Shifting the density of four strictly correlated atoms on 7 sites of a triangular lattice

A finite lattice model has four atoms, at most one per site. Along two unit vectors at 60°, the sites are A (1,0), B (2,0), C (0,1), D (4,0), E (4,1), F (4,2), G (5,2):

   A B   D
  C       E
           F G

The soft-core pair energy 100/(1 + r⁶/64) is rounded to w = 98, 70, 50, 16, 8, 4, 3, 2, 1, 1, 0, 0 at squared distances r² = 1, 3, 4, 7, 9, 12, 13, 16, 19, 21, 28, 31. For 0 ≤ x ≤ 0.7 the mean occupations are ρ = A 0.3 + x, B 0.9 − x, C 0.4, D 1 − x, E 0.7, F 0.6, G 0.1 + x. A plan is a mixture of configurations (lists of occupied sites) with these means, and V(x) is the least mean repulsion of any plan.

The pair energies are
   B  C  D  E  F  G
A 98 98  8  3  1  0
B    70 50 16  4  1
C        3  2  1  0
D          98 50 16
E             98 70
F                98

Lower bounds. For a potential u on the sites, let c be the least of repulsion minus summed u over the 35 configurations. Averaging over a plan gives V(x) ≥ c + Σ u_i ρ_i(x), a line of slope u_A + u_G − u_B − u_D. Each u below is optimal at the stated x, and a configuration that attains c is in brackets.
1. At x = 0, u = (33, 91, 0, 129, 138, 77, 12) has c = 211 − 330 = −119 (ABDF) and Σuρ = 364.8 − 175x, so V ≥ 245.8 − 175x.
2. At x = 0.7, u = (29, 15, 0, 22, 119, 97, 67) has c = 188 − 230 = −42 (ABEG) and Σuρ = 192.4 + 59x, so V ≥ 150.4 + 59x.
3. Lines 1 and 2 cross at x ≈ 0.41, where u = (29, 44, 0, 55, 70, 48, 12) has c = 220 − 191 = 29 (ABEF) and Σuρ = 182.3 − 58x, so V ≥ 211.3 − 58x.
4. Lines 1 and 3 cross at x ≈ 0.29, where u = (29, 85, 0, 123, 136, 75, 12) has c = 220 − 325 = −105 (ABEF) and Σuρ = 349.6 − 167x, so V ≥ 244.6 − 167x.
5. Lines 2 and 3 cross at x ≈ 0.52, where u = (29, 17, 0, 24, 70, 48, 16) has c = 220 − 164 = 56 (ABEF) and Σuρ = 127.4 + 4x, so V ≥ 183.4 + 4x.
6. Lines 1 and 4 cross at x = 0.15, where u = (33, 89, 0, 127, 136, 75, 12) has c = 211 − 324 = −113 (ABDF) and Σuρ = 358.4 − 171x, so V ≥ 245.4 − 171x.
7. Lines 3 and 4 cross at x ≈ 0.31, where u = (29, 46, 0, 59, 72, 50, 12) has c = 220 − 197 = 23 (ABEF) and Σuρ = 190.7 − 64x, so V ≥ 213.7 − 64x.

Upper bounds. At both ends, and wherever the highest line changes, a plan attains it:
x = 0: 0.3 BCDE + 0.2 ABDF + 0.2 BDEF + 0.1 ADEF + 0.1 BCDF + 0.1 BDEG costs 0.3·239 + 0.2·211 + 0.2·316 + 0.1·258 + 0.1·178 + 0.1·251 = 245.8.
Lines 1 and 6, x = 0.4/4 = 0.1: 0.2 ADEF + 0.2 BCDE + 0.2 BCDF + 0.2 BDEG + 0.1 ABDF + 0.1 ABEF costs 0.2·258 + 0.2·239 + 0.2·178 + 0.2·251 + 0.1·211 + 0.1·220 = 228.3.
Lines 6 and 4, x = 0.8/4 = 0.2: 0.3 BCDF + 0.2 ABEF + 0.2 ADEG + 0.1 ADEF + 0.1 BCDE + 0.1 BDEG costs 0.3·178 + 0.2·220 + 0.2·195 + 0.1·258 + 0.1·239 + 0.1·251 = 211.2.
Lines 4 and 7, x = 30.9/103 = 0.3: 0.4 ADEG + 0.3 BCDF + 0.2 ABEF + 0.1 BCEF costs 0.4·195 + 0.3·178 + 0.2·220 + 0.1·191 = 194.5.
Lines 7 and 3, x = 2.4/6 = 0.4: 0.3 ADEG + 0.2 ABEF + 0.2 BCEF + 0.1 ACDF + 0.1 ADFG + 0.1 BCDG costs 0.3·195 + 0.2·220 + 0.2·191 + 0.1·161 + 0.1·173 + 0.1·140 = 188.1.
Lines 3 and 5, x = 27.9/62 = 0.45: 0.25 ADEG + 0.25 BCEF + 0.2 ABEF + 0.15 ACDG + 0.15 ADFG costs 0.25·195 + 0.25·191 + 0.2·220 + 0.15·125 + 0.15·173 = 185.2.
Lines 5 and 2, x = 33/55 = 0.6: 0.3 ACEF + 0.3 ADFG + 0.2 ABEG + 0.1 ADEG + 0.1 BCEG costs 0.3·203 + 0.3·173 + 0.2·188 + 0.1·195 + 0.1·159 = 185.8.
x = 0.7: 0.3 ADFG + 0.2 ABEG + 0.2 ACEF + 0.2 ACEG + 0.1 AEFG costs 0.3·173 + 0.2·188 + 0.2·203 + 0.2·173 + 0.1·270 = 191.7.
Mixing neighbouring plans attains it in between, so V is exact throughout. Its greatest sag below its end-to-end chord is 28.11, and relative to that the largest gap was 47% with 2 lines, 16% with 3 or 4 and 2.0% with 5 or 6.

At a kink two potentials are optimal, so their difference stops a combination of counts n from fluctuating:
x | slope | in every optimal plan
0.1 | −175 → −171 | n(ACG) = 1
0.2 | −171 → −167 | n(ABD) = 2
0.3 | −167 → −64 | 64n(DE) + 39n(B) + 25n(F) = 128, and also n(AC) = 1
0.4 | −64 → −58 | n(ACG) − n(D) = 1
0.45 | −58 → 4 | 4n(G) − 27n(B) − 31n(D) = −27, and also n(BD) = 1
0.6 | 4 → 59 | 53n(G) + 51n(EF) + 2n(AC) = 106, and also n(ACG) = 2
For any bias b between −167 and −64, V(x) − bx is least at x = 0.3.